A one-dimensional complex A₃B with contact forces

The real line holds three bosons A of mass 4 and charge −1 and one particle B of mass 5 and charge 2. H = Σpᵢ²/2mᵢ + Σgᵢⱼδ(xᵢ − xⱼ) over six pairs (ħ = 1), with the charges' products g(AA) = 1 and g(AB) = −2. Is A₃B stable, and where is the bottom E of its spectrum?

Decimal bounds, including those on the margin of stability, are rounded outwards (lower ones down, upper ones up). Percentages come from the printed bounds.

A pair of reduced mass μ has the cusp exp(−κ|x|), with κ = −μg: κ(AA) = −1 × 2 = −2 and κ(AB) = 2 × 20/9 = 40/9. So AB is bound at −½ × 40/9 × 2 = −40/9.

Hall–Post: the internal kinetic energy is the sum of the pairs' relative ones with weights (mᵢ + mⱼ)/17, and each weight divides that pair's energy. Dropping the AA repulsion leaves E ≥ −3 × (40/9)/(9/17) = −680/27 ≥ −25.1852.

Barta: E is at least the least Hψ/ψ of any positive ψ. The product ψ of the six cusps cancels every δ, and decays in each gap at the rate a = Σκ of the pairs spanning it. With vᵢ = −∂ᵢ ln ψ/mᵢ, the two orderings up to reflection have
ordering | a | v | Hψ/ψ = −Σ½mv² | probability
AAAB | 4/9, 44/9, 40/3 | −1/9, −10/9, −19/9, 8/3 | −2/81 − 200/81 − 722/81 − 160/9 = −788/27 | 1/31
AABA | 4/9, 44/9, 4/9 | −1/9, −10/9, 8/9, 1/9 | −2/81 − 200/81 − 160/81 − 2/81 = −364/81 | 30/31
The least value, in AAAB, proves E ≥ −788/27 ≥ −29.1852. The probabilities go as 1/Πa, and averaging gives E ≤ −164/31 ≤ −5.2903.

The v need not be a gradient. Squaring ∂ᵢ + mᵢvᵢ proves E ≥ −max Σ½mv² whenever the separation speeds of two neighbours, before and after their exchange, add up to at least −2g: −2 for AA and 4 for AB. The optimum rounds to this, with v reversed and negated in mirror images.
ordering | v | Σ½mv²
AAAB | 0, −0.45, −1.45, 1.51 | 10.31025
AABA | −0.54, −1.54, 0.46, 1.5 | 10.3554
In AABA, for instance, AA has 2 × (−1) = −2, AB has 2 + 2 = 4 with ABAA and BA has 1.04 + 2.96 = 4 with AAAB. Hence E ≥ −10.3554.

For an upper bound, let the rate in a gap depend freely on the two groups that it separates: a = 2.8 for A–A₂B, 10.7 for B–A₃ and 6.7 for A₂–AB.
ordering | probability | v | Σ½mv² | contacts Σga
AAAB | 0.2074 | −0.7, −0.975, −1, 2.14 | 16.33 | 2.8 + 6.7 − 21.4 = −11.9
AABA | 0.7926 | −0.7, −0.975, 0.78, 0.7 | 5.382 | 2.8 − 13.4 − 5.6 = −16.2
The unrounded entries give E ≤ −7.6552, and sums of 3, 8 and 24 such functions, with identical particles told apart and then symmetrized, give −8.1583, −8.2989 and −8.3523 (0.94 s).

Against E ≤ −8.3523, relative gaps are 202% for Hall–Post, 249% for Barta and 24% for the unrounded v, whose bound is −10.3354 (6 ms). Dropping the AA repulsion lowers that to −14.619. Uncertified, the optimum's multipliers (and the trial state) give probability 0.558 (0.719) to AABA and 0.442 (0.281) to AAAB, while ⟨δ⟩ is 0.66 (1.24) for AA and 3.78 (3.41) for AB.

The same bound on the fragments gives thresholds of at least −7.8050 for A + A₂B, −40/9 for A₂ + AB and 0 for B + A₃. So A₃B is stable, by at least 0.5473, or about 6.6% of |E|.